Weighted clusters for the spin-3/2 Heisenberg model on an eight-coordinated hexagonal net, J = (1, 0.2)

Spins 3/2 sit on an infinite eight-coordinated hexagonal net. Its 3D cell has three sites (A1 to A3), and A2(1,1,0) is A2 shifted by (1,1,0) cells. Each cell's twelve bonds form two symmetry classes:
class 1, J₁ = 1: A1–A2, A1–A2(1,1,0), A1–A3, A1–A3(1,0,0), A2–A3(0,0,−1), A2–A3(0,−1,−1) (making a connected net)
class 2, J₂ = 0.2: A1–A2(1,0,0), A1–A2(0,1,0), A1–A3(0,−1,0), A1–A3(1,1,0), A2–A3(1,0,−1), A2–A3(−1,−1,−1) (making separate nets)
H = Σ J Sᵢ·Sⱼ counts each bond once, with ħ = 1. Bound the ground-state energy per site, e.

Bounds are rounded outwards (lower ones down, upper ones up), and a tiny safety margin can shift even round values. Unless stated otherwise, gaps and percentages come from the printed numbers.

Let c₁, c₂ be the means of ⟨S·S⟩ over each class. Then e = 2c₁ + 0.4 c₂. Adding angular momenta shows 4c₁ ≥ −21/2 on a four-arm star (A1, A2, A3, A3(1,0,0), A2(1,1,0)) and 4c₁ + 4c₂ ≥ −39/2 on an eight-arm star. Multiplying by 0.4 and 0.1 and summing gives e ≥ −6.1500.

Any state bounds e from above. These repeat a unit along the given cell vectors, perhaps with commuting or disjoint gates on top, so that interval arithmetic can evaluate them on the infinite lattice.
optimized unit | repeated by | e ≤
six unentangled spins | (1,0,0) (0,1,0) (0,0,2) | −5.4 + 10⁻⁶
six spins with 24 commuting gates exp(−iθSᶻSᶻ), one a bond, in local axes | (1,0,0) (0,1,0) (0,0,2) | −5.7371
one 8-site and one 4-site cluster | (1,2,0) (1,1,−2) (1,0,0) | −5.5598
one 8-site and one 4-site cluster joined by six 2-site gates | (1,2,0) (1,0,0) (0,0,2) | −5.6489

For Anderson's cluster bound, spread one cell's total couplings, 6 for c₁ and 1.2 for c₂, over the matching terms in a cluster, to make an operator W. Averaged over its symmetry copies, ⟨W⟩ = 3e in the ground state, so e ≥ λ/3 for its lowest eigenvalue λ. The weights can be tuned, and other terms added with weights that cancel over equivalent places, since neither changes that average. These are four of 28 clusters tried with tuned weights, each the best trade-off of bound and simplicity in its size range, except III, picked as a weaker contrast:
I, A1 with four of its eight neighbours: A1, A2, A3, A3(1,0,0), A2(0,1,0)
II, A1 with five of its eight neighbours: A1, A2, A3, A3(1,0,0), A2(1,1,0), A2(0,1,0)
III, a square with two of its 22 neighbours: A1, A2, A1(0,−1,0), A3(1,0,0), A2(1,0,0), A3(0,−1,0)
IV, A1 with six of its eight neighbours: A1, A2, A3, A3(1,0,0), A2(1,1,0), A2(0,1,0), A3(0,−1,0)

The table has certified lower bounds on e, with the number of free weights in brackets. The gap is from a row's best bound to the best trial state's energy, relative to that energy's magnitude, 5.7371.
cluster | sites | bonds by class | equal weights | tuned weights | added pair terms | added four-site terms | gap | seconds
I | 5 | 3+1 | −6.3307 | −6.3307 (2) | −6.3226 (8) | none free | 10% | 0.2
II | 6 | 4+1 | −6.1247 | −6.1247 (3) | −6.1235 (16) | −6.1235 (25) | 6.7% | 0.4
III | 6 | 4+4 | −6.6461 | none free | −6.5730 (2) | none free | 15% | 0.3
IV | 7 | 4+2 | −6.0720 | −6.0720 (1) | −6.0590 (8) | not run | 5.6% | 2
On IV, tuned weights close none of the gap from −6.0720 and added pair terms 3.9%. The 5 sites of I beat the 6 of III by 0.2504.

Number the sites of IV from 1 to 7. Each row's terms share its weight evenly.
for | terms | weight
c₁ | 1–2, 1–3 | 3
c₁ | 1–4, 1–5 | 3
c₂ | 1–6, 1–7 | 1.2
For total Sᶻ = 11/2, 13/2, 15/2, 17/2, 19/2, W's lowest levels are −18.2158, −18.2158, −18.2158, −8.1091, 3.3534, and no other sector goes below the least of them. Interval Cholesky factorization proves W ≥ −18.2158, so e ≥ −6.0720.

That optimum still tells apart operators that the lattice makes equivalent. Added terms equalize the sets (a) and (b) in turn, each the best of up to four tried, using three of the seven further free weights.
set | added terms | mean just before its turn | weight
(a) | S·S on 2–3 | 2.250 | 0.8
(a) | S·S on 2–7, 3–6 | 2.227 | −1
(a) | S·S on 4–5 | 2.250 | 0.2
(b) | S·S on 2–5, 3–4 | 2.241 | 1
(b) | S·S on 2–6, 3–7 | 2.222 | −1
The three earlier weights are now 3.1, 2.9, 1.2. With this rounding, W ≥ −18.1775, so e ≥ −6.0592, a gain of 0.0128. With unrounded weights, the two steps bring 86% and 14% of the gain. The table's −6.0590 comes from a separate certificate, with all eight free weights tuned to seven decimals.

The best lower bound is the table's entry for IV with added pair terms, whose certificate isn't printed. So −6.0590 ≤ e ≤ −5.7371, which is 0.3371 to 0.6590 below the unentangled state's −5.4. Quantum Monte Carlo on 1152 sites at temperature 1/20 gives an uncertified −5.7856 ± 0.0013, 85% of the way from the lower bound to the upper.
uncertified mean | optimum of cluster IV | best trial state | difference × coefficient in e
c₁ | −2.5734 | −2.4348 | 0.2772
c₂ | −2.2802 | −2.1690 | 0.0445
The last column adds up to 0.3217, which differs from cluster IV's gap of 0.3219 owing to rounding.

Retuning cluster II, without added terms, at other values of J₂ gives these bounds, beside its uncertified means:
J₂ | e ≥ | c₁ | c₂
−0.4 | −7.0501 | −2.62 | 2.25
−0.2 | −6.1501 | −2.62 | 2.25
0 | −5.2501 | −2.62 | 0.34
0.4 | −7.1742 | −2.48 | −2.76
0.6 | −8.3187 | −2.39 | −2.95
1 | −10.7703 | −2.22 | −3.16
Used as a trial state at another J₂, the original ground state has energy e + (2c₂)(J₂ − 0.2), which can't be below that row's bound. Since e ≤ −5.7371, J₂ = 1 gives c₂ ≥ (−10.7703 + 5.7371)/1.6 ≥ −3.146 and J₂ = 0 gives c₂ ≤ (−5.2501 + 5.7371)/(−0.4) ≤ −1.217.